Bounds on ground-state correlations in the ionic t–V model on the Lieb ladder at n = 1/2

Spinless fermions move on an infinite one-dimensional lattice with sites A, B, C, D and E in each cell. Each cell's bonds, with the far end's cell offset in brackets, are of two types:
  α: A–C, B–D, C–A(1), D–B(1)
  β: A–E, B–E
Coordination numbers are 3 for A and B, and 2 for C, D and E.

  H = Σ_bonds [−t T_ij + V q_i q_j] + Σ_sites ε q_i,

with T_ij = c†_i c_j + h.c. and q_i = n_i − ½. Here t = 1 and V = 1; ε = −0.5 on A and B; ε = 0.5 on C, D and E. There are n = 1/2 fermions per site, or 5/2 per cell, and e is the ground-state energy per site. What can be proved about ⟨q(C0)⟩ and ⟨q(A0) q(E0)⟩ and about other local means, in any ground state averaged over the translations and point symmetries of H? Sites are named by position, so B1 is site B of cell 1.

Bounds and proved ranges are rounded outwards (lower ends down, upper ends up). Percentages and ratios come from the printed numbers.

The state's expectation values (moments) have the given density, and obey four more kinds of constraint. Minimizing and maximizing a mean over all symmetric moments that do so is a semidefinite program, whose dual certifies the range.

Positivity: ⟨O†O⟩ ≥ 0 for every O on one bond, and for all linear combinations of the following. Operators are taken from windows: those of radius 0 to 7, counted in bonds, around the site E0 hold 1, 3, 7, 11, 17, 21, 27 and 31 sites. The largest supplies c_i. That of radius 5 supplies n_i; c†_i c_j; c_i c_j; q_i c_j. Here a pair i, j is a bond. Adjoints are included. These involve 483 moments and give e ≥ −0.8217.

Energy: a ground state lies below every trial state. Uncorrelated sites, filled at random so as to minimize just the on-site terms, have energy −0.4. A Hartree–Fock state in a quadrupled cell (densities that differ by up to 0.48 on equivalent sites) gives e ≤ −0.7985. A matrix-product state of bond dimension 16 gives e ≤ −0.8044. So the moments' energy is held below −0.8044.

Stationarity: ⟨[H, O]⟩ = 0 for every number-conserving O. A search among O of low degree gave 18 independent equations with no new moments, raising the bound to −0.8208. Examples follow.
O = c†_i c_j − h.c., with i = C1, j = A1, gives after merging equivalent terms
  −2⟨q(A1)⟩ + 2⟨q(C1)⟩ + ⟨T(A1,C1)⟩ + ⟨T(C1,E1)⟩ − ⟨T(A1,A2)⟩ + ⟨T(C0,C1)⟩ − ⟨q(E1) T(A1,C1)⟩ + ⟨q(A1) T(C1,A2)⟩ − ⟨q(C0) T(A1,C1)⟩ = 0.
From the best trial state's unrounded means these terms are about −0.4527, −0.3226, 0.4872, −0.0498, 0.0859, 0.0122, 0.0387, 0.1306 and 0.0703, with sum −0.0002. Without stationarity, the moments found at the lowest and highest ⟨q(C0)⟩ make it −0.35 and 0.38.
O = c†_i c_j − h.c., with i = E0, j = A0, gives after merging equivalent terms
  −2⟨q(A0)⟩ + 2⟨q(E0)⟩ − ⟨T(A0,B0)⟩ + ⟨T(A0,E0)⟩ + 2⟨T(C0,E0)⟩ + ⟨q(A0) T(B0,E0)⟩ − 2⟨q(C0) T(A0,E0)⟩ = 0.
From the best trial state's unrounded means these terms are about −0.45, −0.26, 0.09, 0.48, −0.10, 0.13 and 0.11, which cancel to two decimals. Without stationarity, the moments found at the lowest and highest ⟨q(C0)⟩ make it −0.03 and 0.04.

Stability: the state is a ground state of H − μN for some chemical potential μ, so ⟨O†[H − μN, O]⟩ ≥ 0. This is imposed for linear combinations of one-site operators from the window of radius 5. Since μ is unknown, they have to conserve N. For Hermitian O it is the sum rule ⟨[O, [H, O]]⟩ ≥ 0:
  O = q(C0) gives 2⟨T(A0,C0)⟩ ≥ 0.

The table has the proved ranges as constraints are added, and then as some are weakened again.
constraints | ⟨q(C0)⟩ | ⟨q(A0) q(E0)⟩ | seconds
single bonds and energy | −0.463 to 0.375 | −0.250 to 0.250 | <0.1
positivity and energy | −0.287 to 0.002 | −0.184 to −0.048 | 2
+ stationarity | −0.246 to −0.038 | −0.165 to −0.055 | 2
+ stability | −0.246 to −0.038 | −0.165 to −0.055 | 2
all four, with the mean-field ceiling −0.7985 | −0.255 to −0.027 | −0.167 to −0.044 | 2
no energy ceiling | −0.356 to 0.324 | −0.250 to 0.250 | 2
no energy ceiling and no stability | −0.356 to 0.330 | −0.250 to 0.250 | 2
For ⟨q(C0)⟩, stationarity narrows the range by 28%. With no ceiling it is 3.3 times as wide. For ⟨q(A0) q(E0)⟩, stationarity narrows the range by 19%. With no ceiling it is 4.5 times as wide.

With all constraints, the proved ranges are these, beside uncertified values.
mean | bonds apart | proved range | best trial state | mean field
⟨q(C0)⟩ | 0 | −0.246 to −0.038 | −0.161 | −0.165
⟨q(A0)⟩ | 0 | 0.140 to 0.249 | 0.226 | 0.232
⟨q(E0)⟩ | 0 | −0.329 to 0.052 | −0.130 | −0.134
⟨T(A0,E0)⟩ | 1 | 0.363 to 0.541 | 0.483 | 0.484
⟨T(A0,C0)⟩ | 1 | 0.425 to 0.532 | 0.487 | 0.490
⟨T(C0,E0)⟩ | 2 | −0.194 to 0.152 | −0.050 | −0.051
⟨T(A0,B0)⟩ | 2 | −0.135 to 0.019 | −0.090 | −0.094
⟨T(C0,C1)⟩ | 2 | −0.333 to 0.289 | 0.012 | 0.010
⟨T(A0,A1)⟩ | 2 | −0.120 to 0.013 | −0.086 | −0.090
⟨q(A0) q(E0)⟩ | 1 | −0.165 to −0.055 | −0.105 | −0.095
⟨q(A0) q(C0)⟩ | 1 | −0.159 to −0.086 | −0.112 | −0.103
⟨q(A0) q(B0)⟩ | 2 | −0.017 to 0.107 | 0.056 | 0.052
⟨q(C0) q(C1)⟩ | 2 | −0.108 to 0.156 | 0.035 | 0.029
⟨q(A0) q(A1)⟩ | 2 | −0.002 to 0.097 | 0.056 | 0.052
⟨q(C0) q(E0)⟩ | 2 | −0.077 to 0.138 | 0.031 | 0.026

The ranges prove, for instance, ⟨q(A0)⟩ > ⟨q(C0)⟩ and ⟨q(A0)⟩ > ⟨q(E0)⟩. They exclude none of the mean-field values. The energy itself is known to 4.1% of the 0.4044 gained over the uncorrelated sites: −0.8208 ≤ e ≤ −0.8044.